Temple's inequality for two electrons on two tetrahedra that share an edge

The bonds ⟨ij⟩ are 1–2, 1–3, 1–4, 2–3, 2–4, 3–4, 3–5, 3–6, 4–5, 4–6, 5–6. An up and a down electron hop with amplitude −t, and have energy U on the same site and V on bonded sites. Enclose the lowest eigenvalue E₀ for
  (a) t = 2; U = 3; V = −1
  (b) t = 1; U = −2; V = 0
  (c) t = 3 on 3–4 and 1 elsewhere; U = 4; V = 1

Bounds on energies and overlaps are rounded outwards (lower ones down, upper ones up). Percentages come from the rounded numbers as printed.

(a) Let ψ depend on the particles' sites, in the order named. No off-diagonal element is positive, so by Perron–Frobenius some ground state is nonnegative and has every symmetry. Up to the site permutations (1 5 2 6), (1 2) and (3 4), and exchanging the electrons, the amplitudes (with their weights) are ψ₁ on [1,1] (4), ψ₂ on [1,2] (4), ψ₃ on [1,3] (16), ψ₄ on [1,5] (8), ψ₅ on [3,3] (2), ψ₆ on [3,4] (2). The weight w counts the configurations that share an amplitude. H is symmetric for the squared norm Σ wψ², and ⟨H⟩ = Σ wψ(Hψ)/Σ wψ². On the amplitudes, H acts as
  (Hψ)₁ = 3ψ₁ − 4ψ₂ − 8ψ₃
  (Hψ)₂ = −4ψ₁ − ψ₂ − 8ψ₃
  (Hψ)₃ = −2ψ₁ − 2ψ₂ − 5ψ₃ − 4ψ₄ − 2ψ₅ − 2ψ₆
  (Hψ)₄ = −8ψ₃ − 4ψ₄
  (Hψ)₅ = −16ψ₃ + 3ψ₅ − 4ψ₆
  (Hψ)₆ = −16ψ₃ − 4ψ₅ − ψ₆

Delete row and column 3. What is left maps (2, 3, 1, 2, 3) to (−6, −11, −4, −6, −11), so none of its levels is below the smallest entry-by-entry ratio of the second vector to the first (Barta). By interlacing, the second level of these equations is at least β = −4. Then ⟨(H − E₀)(H − β)⟩ ≥ 0 gives E₀ ≥ ⟨H⟩ − σ²/(β − ⟨H⟩), for a state of variance σ² with ⟨H⟩ < β (Temple), while E₀ ≤ ⟨H⟩.

ψ = (2, 2, 3, 2, 3, 4) has Hψ = (−26, −34, −45, −32, −55, −64), and
  ⟨ψ|ψ⟩ = 16 + 16 + 144 + 32 + 18 + 32 = 258
  ⟨ψ|Hψ⟩ = −208 − 272 − 2160 − 512 − 330 − 512 = −3994
  ⟨Hψ|Hψ⟩ = 2704 + 4624 + 32400 + 8192 + 6050 + 8192 = 62162
So ⟨H⟩ = −3994/258 = −1997/129 ≤ −15.4806 and σ² = 62162/258 − (3994/258)² ≈ 1.2884. In terms of the three sums, Temple's bound is (β⟨ψ|Hψ⟩ − ⟨Hψ|Hψ⟩)/(β⟨ψ|ψ⟩ − ⟨ψ|Hψ⟩), so E₀ ≥ [−4·(−3994) − 62162]/[−4·258 + 3994] ≥ −15.5929.

ψ = (4, 5, 7, 5, 8, 10) has Hψ = (−64, −77, −109, −76, −128, −154), and
  ⟨ψ|ψ⟩ = 64 + 100 + 784 + 200 + 128 + 200 = 1476
  ⟨ψ|Hψ⟩ = −1024 − 1540 − 12208 − 3040 − 2048 − 3080 = −22940
  ⟨Hψ|Hψ⟩ = 16384 + 23716 + 190096 + 46208 + 32768 + 47432 = 356604
So ⟨H⟩ = −22940/1476 = −5735/369 ≤ −15.5420 and σ² = 356604/1476 − (22940/1476)² ≈ 0.0477. Then E₀ ≥ [−4·(−22940) − 356604]/[−4·1476 + 22940] ≥ −15.5462. This state's squared overlap with the ground state is at least (β − ⟨H⟩)/(β − E₀) (Eckart), and so by the lower bound at least 0.999.

Hence −15.5462 ≤ E₀ ≤ −15.5420, a gap of 0.029% of the trial energy's depth below the best unsymmetrized configuration (at −1). Numerically (uncertified) E₀ ≈ −15.54492, so the upper bound has 70% of the slack.

(b) Now
  (Hψ)₁ = −2ψ₁ − 2ψ₂ − 4ψ₃
  (Hψ)₂ = −2ψ₁ − 4ψ₃
  (Hψ)₃ = −ψ₁ − ψ₂ − 2ψ₃ − 2ψ₄ − ψ₅ − ψ₆
  (Hψ)₄ = −4ψ₃ − 2ψ₄
  (Hψ)₅ = −8ψ₃ − 2ψ₅ − 2ψ₆
  (Hψ)₆ = −8ψ₃ − 2ψ₅

Delete row and column 3. What is left maps (3, 2, 1, 3, 2) to (−10, −6, −2, −10, −6), so β = −10/3.

ψ = (2, 1, 2, 1, 4, 3) has Hψ = (−14, −12, −16, −10, −30, −24), and
  ⟨ψ|ψ⟩ = 16 + 4 + 64 + 8 + 32 + 18 = 142
  ⟨ψ|Hψ⟩ = −112 − 48 − 512 − 80 − 240 − 144 = −1136
  ⟨Hψ|Hψ⟩ = 784 + 576 + 4096 + 800 + 1800 + 1152 = 9208
So ⟨H⟩ = −1136/142 = −8 and σ² = 9208/142 − (1136/142)² ≈ 0.8451. Then E₀ ≥ [−(10/3)·(−1136) − 9208]/[−(10/3)·142 + 1136] = −4066/497 ≥ −8.1811.

ψ = (8, 6, 9, 6, 16, 13) has Hψ = (−64, −52, −73, −48, −130, −104), and
  ⟨ψ|ψ⟩ = 256 + 144 + 1296 + 288 + 512 + 338 = 2834
  ⟨ψ|Hψ⟩ = −2048 − 1248 − 10512 − 2304 − 4160 − 2704 = −22976
  ⟨Hψ|Hψ⟩ = 16384 + 10816 + 85264 + 18432 + 33800 + 21632 = 186328
So ⟨H⟩ = −22976/2834 ≤ −8.1072 and σ² = 186328/2834 − (22976/2834)² ≈ 0.0195. Then E₀ ≥ [−(10/3)·(−22976) − 186328]/[−(10/3)·2834 + 22976] ≥ −8.1114. This state's squared overlap with the ground state is at least 0.999.

Hence −8.1114 ≤ E₀ ≤ −8.1072, a gap of 0.069% of the trial energy's depth below the best unsymmetrized configuration (at −2). Numerically E₀ ≈ −8.10959, so the upper bound has 57% of the slack.

(c) Now
  (Hψ)₁ = 4ψ₁ − 2ψ₂ − 4ψ₃
  (Hψ)₂ = −2ψ₁ + ψ₂ − 4ψ₃
  (Hψ)₃ = −ψ₁ − ψ₂ − 3ψ₃ − 2ψ₄ − ψ₅ − ψ₆
  (Hψ)₄ = −4ψ₃ − 2ψ₄
  (Hψ)₅ = −8ψ₃ + 4ψ₅ − 6ψ₆
  (Hψ)₆ = −8ψ₃ − 6ψ₅ + ψ₆

Delete row and column 3. What is left maps (1, 1, 1, 4, 5) to (2, −1, −2, −14, −19), so β = −19/5.

ψ = (1, 1, 2, 1, 3, 4) has Hψ = (−6, −9, −17, −10, −28, −30), and
  ⟨ψ|ψ⟩ = 4 + 4 + 64 + 8 + 18 + 32 = 130
  ⟨ψ|Hψ⟩ = −24 − 36 − 544 − 80 − 168 − 240 = −1092
  ⟨Hψ|Hψ⟩ = 144 + 324 + 4624 + 800 + 1568 + 1800 = 9260
So ⟨H⟩ = −1092/130 = −42/5 = −8.4 and σ² = 9260/130 − (1092/130)² ≈ 0.6708. Then E₀ ≥ [−(19/5)·(−1092) − 9260]/[−(19/5)·130 + 1092] ≥ −8.5459.

ψ = (3, 4, 8, 5, 12, 14) has Hψ = (−28, −34, −67, −42, −100, −122), and
  ⟨ψ|ψ⟩ = 36 + 64 + 1024 + 200 + 288 + 392 = 2004
  ⟨ψ|Hψ⟩ = −336 − 544 − 8576 − 1680 − 2400 − 3416 = −16952
  ⟨Hψ|Hψ⟩ = 3136 + 4624 + 71824 + 14112 + 20000 + 29768 = 143464
So ⟨H⟩ = −16952/2004 = −4238/501 ≤ −8.4590 and σ² = 143464/2004 − (16952/2004)² ≈ 0.0328. Then E₀ ≥ [−(19/5)·(−16952) − 143464]/[−(19/5)·2004 + 16952] ≥ −8.4662. This state's squared overlap with the ground state is at least 0.998.

Hence −8.4662 ≤ E₀ ≤ −8.4590, a gap of 0.085% of the trial energy's depth below the best unsymmetrized configuration (at 0). Numerically E₀ ≈ −8.46168, so the lower bound has 63% of the slack.